Ground-state bootstrap of a chain of double wells

On the whole of ℝ³, with ħ = 1, H = ½(p_x² + p_y² + p_z²) + V and
  V = −(x² + y² + z²) + (x⁴ + y⁴ + z⁴) + 0.5[(x − y)² + (y − z)²].
Bound the ground energy E₀ on both sides.

Bounds, including derived ones, are rounded outwards (lower ones down, upper ones up). Widths and growth factors come from the printed numbers, and keep two significant digits.

Expanded, V = x⁴ + y⁴ + z⁴ − 0.5x² − xy − yz − 0.5z². The ground state is invariant under (x, y, z) → (−x, −y, −z) and (x, z) → (z, x). The partial derivatives of V are
  V_x = 4x³ − x − y
  V_y = 4y³ − x − z
  V_z = 4z³ − y − z
Stationarity, ⟨[H, O]⟩ = 0, gives
  O = xp_x: ⟨p_x²⟩ = 4⟨x⁴⟩ − ⟨x²⟩ − ⟨xy⟩
  O = yp_y: ⟨p_y²⟩ = 4⟨y⁴⟩ − ⟨xy⟩ − ⟨yz⟩
  O = xp_y − yp_x: −4⟨x³y⟩ + 4⟨xy³⟩ − ⟨x²⟩ + ⟨xy⟩ − ⟨xz⟩ + ⟨y²⟩ = 0
  O = yp_z − zp_y: −4⟨y³z⟩ + 4⟨yz³⟩ + ⟨xz⟩ − ⟨y²⟩ − ⟨yz⟩ + ⟨z²⟩ = 0
So E₀ = ⟨ε⟩, with ε = 3x⁴ + 3y⁴ + 3z⁴ − x² − 2xy − 2yz − z².

Every state has ⟨O†O⟩ ≥ 0, and the ground state also has ⟨O†[H, O]⟩ ≥ 0, as O cannot lower its energy. For O = ∂_x + W, with a polynomial W, these are ⟨P⟩ ≥ 0 and ⟨N⟩ ≥ 0, where
  P = xV_x + W² − W_x, N = ½V_xx − 2WV_x + 0.5|∇W|², and likewise in the other variables.

From below:
  O = ∂_x + 1.1x − 0.4y − 0.1z: P₁ = 4x⁴ + 0.21x² − 1.88xy − 0.22xz + 0.16y² + 0.08yz + 0.01z² − 1.1
  O = ∂_y − 0.4x + 1.3y − 0.4z: P₂ = 4y⁴ + 0.16x² − 2.04xy + 0.32xz + 1.69y² − 2.04yz + 0.16z² − 1.3
  O = ∂_z − 0.1x − 0.4y + 1.1z: P₃ = 4z⁴ + 0.01x² + 0.08xy − 0.22xz + 0.16y² − 1.88yz + 0.21z² − 1.1
  ε − 0.5P₁ − 0.5P₂ − 0.5P₃ = x⁴ + y⁴ + z⁴ − 1.19x² − 0.08xy + 0.06xz − 1.005y² − 0.08yz − 1.19z² + 1.75
This equals 0.7 + vᵀGv, where the positive pivots of G's Gaussian elimination show that it is a sum of squares:
  v = (z², yz, y², xz, xy, x², 1), G = [1, 0, −0.02, 0, 0.032, −0.02, −0.595; 0, 0.04, 0, −0.032, 0.028, 0.032, −0.04; −0.02, 0, 1, −0.028, 0, −0.02, −0.5025; 0, −0.032, −0.028, 0.04, −0.032, 0, 0.03; 0.032, 0.028, 0, −0.032, 0.04, 0, −0.04; −0.02, 0.032, −0.02, 0, 0, 1, −0.595; −0.595, −0.04, −0.5025, 0.03, −0.04, −0.595, 1.05], pivots ≈ 1.0, 0.040, 1.0, 0.014, 0.013, 0.93, 0.036
Hence E₀ ≥ 0.7.

From above:
  O = ∂_x + 2.8x − 0.1y − 0.1z: N₄ = −22.4x⁴ + 0.8x³y + 0.8x³z + 11.6x² + 5.4xy − 0.2xz − 0.2y² − 0.2yz + 3.43
  O = ∂_y − 0.1x + 2.8y − 0.1z: N₅ = 0.8xy³ − 22.4y⁴ + 0.8y³z − 0.2x² + 5.6xy − 0.4xz + 6y² + 5.6yz − 0.2z² + 3.93
  O = ∂_z − 0.1x − 0.1y + 2.8z: N₆ = 0.8xz³ + 0.8yz³ − 22.4z⁴ − 0.2xy − 0.2xz − 0.2y² + 5.4yz + 11.6z² + 3.43
  −ε − 0.16N₄ − 0.17N₅ − 0.16N₆ = 0.584x⁴ − 0.128x³y − 0.128x³z − 0.136xy³ − 0.128xz³ + 0.808y⁴ − 0.136y³z − 0.128yz³ + 0.584z⁴ − 0.822x² + 0.216xy + 0.132xz − 0.956y² + 0.216yz − 0.822z² − 1.7657
This equals −2.76 + vᵀGv:
  v = (z², yz, y², xz, xy, x², 1), G = [0.584, −0.064, −0.03, −0.064, −0.011, −0.02, −0.411; −0.064, 0.06, −0.068, 0.011, −0.019, −0.011, 0.108; −0.03, −0.068, 0.808, 0.019, −0.068, −0.03, −0.478; −0.064, 0.011, 0.019, 0.04, 0.011, −0.064, 0.066; −0.011, −0.019, −0.068, 0.011, 0.06, −0.064, 0.108; −0.02, −0.011, −0.03, −0.064, −0.064, 0.584, −0.411; −0.411, 0.108, −0.478, 0.066, 0.108, −0.411, 0.9943], pivots ≈ 0.58, 0.053, 0.71, 0.032, 0.033, 0.38, 0.032
Hence E₀ ≤ 2.76.

Give weight 1 to x, y and z and weight 2 to each momentum. Both conditions, for all O up to a total weight, and stationarity, for products of two such O, form a semidefinite program in the moments. Its least and greatest ⟨H⟩ bound E₀, and its duals are checked exactly. The width between the bounds is relative to the zero-point energy, E₀ − min V ≈ 2.39.

constraints | free moments | lower | upper | width | seconds
⟨V⟩ with position moments only | 13 | −0.7501 | none | — | 0.03
weight 2, without ⟨O†[H, O]⟩ ≥ 0 | 12 | 0.76 | none | — | 0.04
weight 2 (13 operators) | 12 | 0.76 | 2.63 | 0.78 | 0.06
weight 3 (32 operators) | 32 | 1.623 | 1.78 | 0.066 | 0.1
weight 4 (71 operators) | 65 | 1.635916 | 1.6397 | 0.0016 | 0.7
weight 5 (140 operators) | 129 | 1.63600005 | 1.636011 | 4.6×10⁻⁶ | 7
weight 6 (259 operators) | 225 | 1.63600040 | 1.63600049 | 3.8×10⁻⁸ | 78

Trial states give E₀ ≤ 1.698 (Hartree product) and E₀ ≤ 1.63600042 (24 oscillator states a variable). The bootstrap's upper bound passes the first at weight 4.

With constraints left out at weight 4, each bound's distance from the opposite end of the best interval, [1.63600040, 1.63600042], grows by the factor in brackets:

restriction | lower | upper
momenta appear in no product | 1.612 (×280) | 2.55 (×250)
no O above weight 2 mixes variables | 1.63517 (×9.8) | 1.647 (×3.0)
⟨O†O⟩ only without momenta | 1.13 (×6000) | 1.96 (×88)
no O of weight 4 acts on x or z | 1.6263 (×110) | 1.75 (×31)
no O of weight 4 acts on y | 1.6327 (×39) | 1.677 (×11)

The same constraints bound other means. The further columns are uncertified.

mean of | certified at weight 4 | a loose optimum at weight 2, without ⟨O†[H, O]⟩ ≥ 0 | Hartree product state
x² | [0.3392, 0.3418] | 0.5811 | 0.33
y² | [0.3100, 0.3119] | 0.53 | 0.29
xy | [0.0640, 0.0660] | 0.24 | 0 within 10⁻⁴
xz | [0.0193, 0.0218] | 0.15 | 0 within 10⁻⁴
x⁴ | [0.3008, 0.3023] | 0.3377 | 0.28
p_x² | [0.7998, 0.8018] | 0.53 | 0.80

The loose optimum has ⟨x⁴⟩/⟨x²⟩² = 1.00, as if |x| took a single value, while the true ratio is in [2.574, 2.628]. O = x + 0.98y + z − 0.09x³ − 0.04x²y − 0.01x²z − 0.01xz² − 0.04yz² − 0.09z³ has zero mean, ⟨O[H, O]⟩ ≤ 1.2793 and ⟨O²⟩ ≥ 1.1059, so E₁ − E₀ ≤ 1.157 (diagonalization gives 1.137). The harmonic approximation min V + ½Σω, with min V ≈ −0.75 and ω ≈ 2, 2.24, 2.65, gives 2.695, which is provably too high.